Moment hierarchy for the spin-2 Heisenberg model on a modulated hyperoctagon lattice, J = (1, 0.5)

Spins 2 sit on an infinite hyperoctagon lattice with a periodic pattern of couplings. Its 3D cell has four sites (A1 to A4), and A3(0,0,1) is A3 shifted by (0,0,1) cells. Each cell's six bonds form two symmetry classes:
class 1, J₁ = 1: A1–A2, A3–A4 (making dimers)
class 2, J₂ = 0.5: A1–A3(0,0,1), A1–A4(0,1,1), A2–A3, A2–A4(−1,0,0) (making chains)
H = Σ J Sᵢ·Sⱼ counts each bond once, with ħ = 1. Bound the ground-state energy per site, e.

Bounds and proved ranges are rounded outwards (lower ends down, upper ends up), and a tiny safety margin can shift even round values. Gaps and percentages come from the printed numbers.

Let c₁, c₂ be the means of ⟨S·S⟩ over each class. Then e = 0.5 c₁ + 0.5 c₂. Squares give a first bound. Their four-spin terms cancel by S×S = iS, and an unbonded pair is given its extreme S·S.
Let S be A1's spin, and L₁ the spin of A2 and L₂ the sum over A3(0,0,1), A4(0,1,1). For U = −4.6 S − 2L₁ − 0.9 L₂ + iS×(L₁ + 0.5 L₂) and V = 9.3 + S·(L₁ + 0.5 L₂),
  0 ≤ U†·U + V² = 213.45 + 41.2 S·L₁ + 21.03 S·L₂ + 10L₁² + 9.6 L₁·L₂ + 2.31 L₂².
On average S·L₁ = c₁, S·L₂ = 2c₂, L₁² = 6, L₁·L₂ ≤ 8 and L₂² ≤ 20, so 41.2 c₁ + 42.06 c₂ ≥ −396.45.
Multiplying by 0.01189 gives e ≥ −4.7138 + R, with the remainder R = 0.01014 c₁ − 0.0001 c₂ (rounded away from zero). Since c₁ ≥ −6 and c₂ ≤ 4, R ≥ −0.06124. So e ≥ −4.7751.

Any state bounds e from above. These repeat a unit along the given cell vectors, perhaps with commuting or disjoint gates on top, so that interval arithmetic can evaluate them on the infinite lattice.
optimized unit | repeated by | e ≤
eight unentangled spins | (1,1,0) (1,0,1) (0,1,1) | −4 + 10⁻⁶
eight spins with 12 commuting gates exp(−iθSᶻSᶻ), one a bond, in local axes | (1,1,0) (1,0,1) (0,1,1) | −4.3970
two 6-site and one 4-site cluster | (1,2,1) (1,0,1) (1,0,−1) | −4.3510
two 6-site and one 4-site cluster joined by eight 2-site gates | (1,1,2) (1,1,0) (1,−1,0) | −4.4376

The matrix ⟨P†Q⟩ over any list of operators is positive semidefinite in every state. A ground state averaged over symmetries keeps its energy, so entries can be equated under translations and 8 point operations, and many vanish or coincide by spin symmetries and time reversal. Optimizing over the remaining entries, or moments, is a semidefinite program, whose dual certificate is verified in interval arithmetic. The list is centred on A1, with 1 included, and reach is the sum of an operator's sites' distances from the centre, in bonds. For example, with A1, A2, A3(0,0,1) as sites 0 to 2, the matrix's real part, summed over components, includes
P \ Q | S₀ | S₁ | S₂ | iS₀×S₁ | iS₀×S₂
S₀ | 6 | c₁ | c₂ | −c₁ | −c₂
S₁ | c₁ | 6 | ⟨S₁·S₂⟩ | c₁ | 0
S₂ | c₂ | ⟨S₁·S₂⟩ | 6 | 0 | c₂
iS₀×S₁ | −c₁ | c₁ | 0 | 36 − c₁ − ⟨(S₀·S₁)²⟩ | 6⟨S₁·S₂⟩ − Re⟨(S₀·S₁)(S₀·S₂)⟩
iS₀×S₂ | −c₂ | 0 | c₂ | 6⟨S₁·S₂⟩ − Re⟨(S₀·S₁)(S₀·S₂)⟩ | 36 − c₂ − ⟨(S₀·S₂)²⟩

rung | operators added (how many) | moments | e ≥ | relative gap to −4.4376 | uncertified c₁, c₂ | seconds
1 | Sᵢ to reach 1 (4) | 4 | −6.0001 | 35% | −6.00, −6.00 | <0.1
2 | Sᵢ to reach 5 (81) | 161 | −6.0001 | 35% | −6.00, −6.00 | <0.1
3 | Sᵢ·Sⱼ on bonds to reach 5 (21) | 217 | −6.0001 | 35% | −6.00, −6.00 | 0.1
4 | Sᵢ×Sⱼ on bonds to reach 7 (45) | 469 | −4.5523 | 2.6% | −4.95, −4.16 | 0.4
5 | rank-2 SᵢSⱼ on bonds to reach 5 (21) | 469 | −4.5523 | 2.6% | −4.95, −4.16 | 0.4
6 | products of spins two steps apart to reach 2 (27) | 755 | −4.5327 | 2.1% | −4.91, −4.15 | 0.8
7 | three-spin products to reach 3 (36) | 1275 | −4.5163 | 1.8% | −4.91, −4.12 | 2
8 | Sᵢ to reach 7 (198); Sᵢ·Sⱼ on bonds to reach 9 (93); Sᵢ×Sⱼ on bonds to reach 11 (150); rank-2 SᵢSⱼ on bonds to reach 9 (93); products of spins two steps apart to reach 4 (72); three-spin products to reach 5 (48) | 4420 | −4.5080 | 1.6% | −4.90, −4.11 | 66
Rank 2 is the symmetric traceless part of the tensor product, and pairs two steps apart get all three products. Three-spin products live on connected triples, as Sᵢ(Sⱼ·Sₖ) and Sᵢ·(Sⱼ×Sₖ). The levels of a two-arm star require 2c₂ ≥ −10, but rungs 1, 2 and 3 have −12.00, −12.00 and −12.00. Rung 4 has −8.32.

Starting from rung 7's −4.5163, each group of operators is either dropped or extended by one shell, and the extensions' gains were used to choose rung 8:
operators | e ≥ if dropped | next reach (how many) | moments | e ≥ if extended
Sᵢ | −4.5700 | 6 (129) | 1669 | −4.5138
Sᵢ·Sⱼ on bonds | −4.5245 | 7 (45) | 1409 | −4.5162
Sᵢ×Sⱼ on bonds | −4.5696 | 9 (93) | 1688 | −4.5132
rank-2 SᵢSⱼ on bonds | −4.5163 | 7 (45) | 1409 | −4.5163
products of spins two steps apart | −4.5256 | 4 (72) | 1698 | −4.5152
three-spin products | −4.5327 | 5 (48) | 1469 | −4.5157
Dropping Sᵢ costs most, 0.0537 or 68% of that rung's gap. Of the extensions that were run, that of Sᵢ×Sⱼ on bonds gains most, 0.0031 or 3.9% of that rung's gap.

Rung 8 raises the −4.7751 worked out above to −4.5080, with a separate certificate that isn't printed. So −4.5080 ≤ e ≤ −4.4376, which is 0.4376 to 0.5080 below the unentangled state's −4. Quantum Monte Carlo on 864 sites at temperature 1/20 gives an uncertified −4.4862 ± 0.0009, 31% of the way from the lower bound to the upper. Minimizing and maximizing a mean under rung 7 and e ≤ −4.4376 bounds it too.
symmetry-averaged mean | rung 8, uncertified | best trial state | proved range
c₁ | −4.905 | −4.875 | −5.303 to −4.400
c₂ | −4.111 | −4.001 | −4.475 to −3.573
S·S on A1–A3 (2 steps) | 3.564 | not run | 3.045 to 3.879
S·S on A1–A2(0,0,1) (2 steps) | 3.420 | not run | 2.558 to 3.862
S·S on A1–A4 (3 steps) | −3.443 | not run | −4.072 to −2.566
S·S on A1–A2(1,0,1) (3 steps) | −3.369 | not run | −4.100 to −2.280
S·S on A1–A2(1,0,0) (4 steps) | 3.305 | not run | not run

At other values of J₂, rung 7 and a state with commuting gates, its repeating unit and angles chosen afresh for each row, give these bounds, beside the rung's uncertified means:
J₂ | e ≥ | e ≤ | relative gap | c₁ | c₂ | S·S on A1–A3
−0.1 | −3.0837 | −2.8689 | 7.5% | −5.78 | 1.93 | −1.97
0.1 | −3.0916 | −2.8756 | 7.5% | −5.75 | −2.14 | 2.00
0.3 | −3.7263 | −3.6008 | 3.5% | −5.22 | −3.72 | 3.33
0.7 | −5.3602 | −5.2311 | 2.5% | −4.70 | −4.30 | 3.64
0.9 | −6.2326 | −6.0869 | 2.4% | −4.52 | −4.41 | 3.65
1.3 | −8.0242 | −7.8340 | 2.4% | −4.26 | −4.53 | 3.61